The best order of 9 unequal ions on a ring

9 classical particles move on a circle of radius 1: 3 of kind A (charge q = 1), 3 of kind B (charge q = 2), 2 of kind C (charge q = 4) and 1 of kind D (charge q = 6). A pair at chord distance r adds qq′/r. Find the order in the ground state, and enclose its energy E₀.

Bounds, including the cost of other orders, are rounded outwards (lower ones down, upper ones up), and the closest rival's energy down and its slack up. Percentages come from the printed bounds.

Clusters first. Each pair is best off diametrically opposite, which gives AA 3 × 0.5, AB 9 × 1, AC 6 × 2, AD 3 × 3, BB 3 × 2, BC 6 × 4, BD 3 × 6, CC 1 × 8, CD 2 × 12. So E₀ ≥ 111.5. The sum of a triple's three such pair energies has the minimum (certified as below) AAA 1.732 (×1), AAB 2.859 (×9), AAC 5.032 (×6), AAD 7.158 (×3), ABB 4.569 (×9), ABC 7.859 (×18), ABD 11.073 (×9), ACC 13.321 (×3), ACD 18.665 (×6), BBB 6.928 (×1), BBC 11.437 (×6), BBD 15.816 (×3), BCC 18.276 (×3), BCD 24.912 (×6), CCD 36.823 (×1). Each pair lies in 7 triples, and dividing the total by 7 gives E₀ ≥ 125.34. The 126 clusters of 4, divided by 21, give 136.39. The 126 clusters of 5, divided by 35, give 145.84.

In a fixed cyclic order a pair's angle θ stays between 0 and 2π, and with r = 2 sin(θ/2) its energy has a second derivative of at least (1/8)qq′. Under shifts δ with Σqδ = 0, the pairs' Taylor terms ½ × (1/8)qq′(δ − δ′)² add up to (23/16)Σqδ², as Σq = 23. So trial angles with net torques G (per radian) bound their whole order by E ≥ E_trial − Σ (4/23)G²/q. Take ABBCACBAD at 0, 29.7, 65.6, 111.8, 151.1, 190.4, 237, 267.2, 313.8 degrees. For each later particle, a row gives the distance, the pair energy and the torque on that particle, each calculated from the angles.
A₁ | 0.513, 3.90184, 7.3579 | 1.083, 1.846012, 1.4322 | 1.656, 2.415283, 0.8176 | 1.937, 0.516334, 0.0665 | 1.992, 2.008265, −0.0914 | 1.758, 1.137893, −0.3089 | 1.448, 0.690444, −0.3288 | 0.785, 7.646485, −8.9635
B₂ | 0.616, 6.489568, 10.0162 | 1.313, 6.0909, 3.4972 | 1.744, 1.146698, 0.3217 | 1.972, 4.057412, 0.345 | 1.944, 2.058131, −0.2499 | 1.753, 1.140606, −0.3129 | 1.23, 9.756517, −6.2551
B₃ | 0.785, 10.195314, 11.9513 | 1.358, 1.473186, 0.7968 | 1.772, 4.513636, 1.1798 | 1.994, 2.005646, 0.0754 | 1.965, 1.018032, −0.0971 | 1.656, 7.245849, −2.4529
C₄ | 0.673, 5.947539, 8.3283 | 1.267, 12.630631, 7.7158 | 1.776, 4.505441, 1.1677 | 1.954, 2.046987, 0.2232 | 1.963, 12.2246, −1.1881
A₅ | 0.673, 5.947539, 8.3283 | 1.363, 1.467653, 0.7883 | 1.697, 0.589268, 0.1838 | 1.977, 3.034516, 0.2308
C₆ | 0.791, 10.112617, 11.7406 | 1.242, 3.219846, 2.0312 | 1.761, 13.628971, 3.6692
B₇ | 0.521, 3.838705, 7.1134 | 1.242, 9.659537, 6.0937
A₈ | 0.791, 7.584462, 8.8055
particle | G | slack
A₁ | 0.0184 | 5.89×10⁻⁵
B₂ | −0.0043 | 1.61×10⁻⁶
B₃ | −0.0049 | 2.09×10⁻⁶
C₄ | 0.0192 | 1.60×10⁻⁵
A₅ | −0.0179 | 5.57×10⁻⁵
C₆ | 0.0365 | 5.79×10⁻⁵
B₇ | 0.0061 | 3.24×10⁻⁶
A₈ | 0.0073 | 9.27×10⁻⁶
D₉ | −0.0604 | 0.000106
The rows' pair energies sum to 20.162556 + 30.739832 + 26.451663 + 37.355198 + 11.038976 + 26.961434 + 13.498242 + 7.584462. The minimum for ABBCACBAD is therefore in [173.79205, 173.79237].

trial for ABBCACBAD | lower | upper | gap/E₀
equal spacing | 144 | 176 | 18%
equilibrium rounded to 5° | 172.7 | 174.0 | 0.75%
equilibrium rounded to 1° | 173.740 | 173.798 | 0.033%
equilibrium rounded to 0.1° | 173.79205 | 173.79237 | 0.00018%
Measured from the final upper bound, the cluster bounds leave 36%, 28%, 22% and 16%.

The closest rival, ABCABCBAD, taken at 0, 30.1, 76.5, 114.8, 144.1, 190.2, 236.7, 266.9, 313.4, has the torques −0.043, 0.033, 0.059, −0.029, −0.042, −0.01, 0.012, −0.044, 0.063, so it can't go below its energy less its slack, 173.8277 − 0.0014 = 173.8263. Certifying all 280 orders (up to rotation and reflection) at their equilibria, in interval arithmetic, took 0.4 s. The table has the lowest 14 and the highest two.
rank | order | spacings, each to the nearest degree | E, at least
1 | ABBCACBAD | 30, 36, 46, 39, 39, 47, 30, 47, 46 | 173.79232
2 | ABCABCBAD | 30, 46, 38, 29, 46, 47, 30, 47, 47 | 173.8276
3 | ABACBCBAD | 30, 29, 38, 47, 47, 47, 30, 47, 46 | 173.8450
4 | AACBBCBAD | 24, 38, 46, 36, 46, 47, 30, 47, 46 | 173.8451
5 | ABBCACABD | 30, 36, 46, 39, 39, 39, 30, 55, 46 | 173.8460
6 | ABBBCACAD | 30, 35, 36, 46, 39, 39, 40, 48, 46 | 173.8557
7 | AACBCBBAD | 24, 38, 47, 47, 46, 36, 30, 46, 46 | 173.8570
8 | ABACACBBD | 30, 29, 38, 39, 39, 47, 37, 55, 46 | 173.8585
9 | ABBCBACAD | 30, 36, 46, 46, 29, 38, 40, 48, 46 | 173.8592
10 | ABBDABCAC | 29, 36, 55, 47, 30, 47, 39, 39, 38 | 173.8618
11 | ABBCABCAD | 30, 36, 46, 38, 29, 46, 40, 48, 46 | 173.8648
12 | ABACBBCAD | 30, 29, 38, 46, 36, 47, 40, 48, 46 | 173.8703
13 | AACACBBBD | 24, 38, 39, 39, 46, 36, 36, 55, 46 | 173.8736
14 | ABCABCABD | 30, 46, 38, 29, 46, 39, 30, 55, 47 | 173.8831
279 | AABABCDCB | 21, 27, 27, 28, 46, 69, 69, 46, 28 | 175.09
280 | AAABBCDCB | 21, 21, 27, 35, 46, 69, 69, 46, 27 | 175.19
The first equilibrium's energy is at most 173.79233. So 173.79232 ≤ E₀ ≤ 173.79233, and the ground state is ABBCACBAD. Any inequivalent order costs at least 0.035 more, about 0.020% of E₀.